Proving the ground-state spin of a seven-site cluster with 10 bonds as a hopping varies

The seven sites have one orbital each, and the 10 bonds are 1–2–3–4–5–6, 2–4, 2–6, 2–7, 3–5 and 4–6. The Hamiltonian is H = −t Σ hᵢⱼ + U Σ nᵢ↑nᵢ↓, where hᵢⱼ = Σσ (c†ᵢσ cⱼσ + h.c.) hops along a bond. Here t = 1 and U = 12, so energies are in units of t.

Let H(λ) be this Hamiltonian with the hopping on 2–3 and 2–6 multiplied by λ. E(S) is the finite model's lowest energy with six electrons and total spin S. Which spin is lowest at each point of 1 ≤ λ ≤ 2?

Lower bounds are rounded down, intervals where the spin is proved are rounded inwards, and those that contain a crossing outwards. Percentages come from the printed intervals.

Values on a grid prove nothing in between, but each E is a minimum of functions linear in λ, and so is concave. It therefore lies above the chord through any two lower bounds, between their points, and below the straight line ⟨H(λ)⟩ of any one trial state, whose slope is that state's hopping energy on the scaled bonds per unit λ. The lower bounds below come from verified Cholesky factorizations (the numbers of multiplets are 490 for S = 0 and 588 for S = 1; 1.2 s in all), and the lines from the lowest state at each point, rounded upwards.

λ | E(0) ≥ | line above E(0) | E(1) ≥ | line above E(1) | other spins ≥
1 | −4.1698 | −3.2355 − 0.9341λ | −4.2069 | −3.3506 − 0.8561λ | −3.9041
1.3 | −4.4862 | −2.9786 − 1.1596λ | −4.4967 | −3.1078 − 1.0683λ | −4.2528
1.4 | −4.6050 | −2.9014 − 1.2168λ | −4.6066 | −3.026 − 1.1289λ | −4.3777
1.5 | −4.7293 | −2.8281 − 1.2674λ | −4.7224 | −2.9447 − 1.185λ | −4.5063
1.7 | −4.9917 | −2.6913 − 1.353λ | −4.9696 | −2.7848 − 1.2851λ | −4.7736
2 | −5.4136 | −2.5024 − 1.4555λ | −5.3746 | −2.5541 − 1.4101λ | −5.1968

The lines above E(0) from λ = 1.7 and 2 meet at λ ≈ 1.84293, at a height of −5.1848. The nearest rival chord, under E(1), is at −5.1626 there and clears both ends too, so S = 0 on that whole interval. Between λ = 1.4 and 1.5, the chord under E(0) minus the line −3.026 − 1.1289λ above E(1) goes from 0.00146 to −0.00995, which gives S = 1 from 1.4 up to 1.412. Between λ = 1.5 and 1.4, the chord under E(1) minus the line −2.8281 − 1.2674λ above E(0) goes from 0.0068 to −0.00414, which gives S = 0 from 1.5 down to 1.438. The points were chosen one at a time, each near the middle of a long stretch that was still open. Using every interval's chords and the lines from its two ends, they decide this much:

point added | proved | share of the range left open
1 and 2 | S = 1 on (1, 1.09); S = 0 on (1.87, 2) | 78%
1.5 | S = 1 on (1, 1.14); S = 0 on (1.48, 1.68) and (1.75, 2) | 41%
1.3 | S = 1 on (1, 1.37); S = 0 on (1.46, 1.68) and (1.75, 2) | 16%
1.4 | S = 1 on (1, 1.41); S = 0 on (1.43, 1.68) and (1.75, 2) | 9.0%
1.7 | S = 1 on (1, 1.412); S = 0 on (1.429, 2) | 1.7%

The triplet and the singlet cross somewhere in 1.412 ≤ λ ≤ 1.429. At λ = 1.4 their lines' slopes are −1.1289 and −1.2168, so raising λ favours the singlet.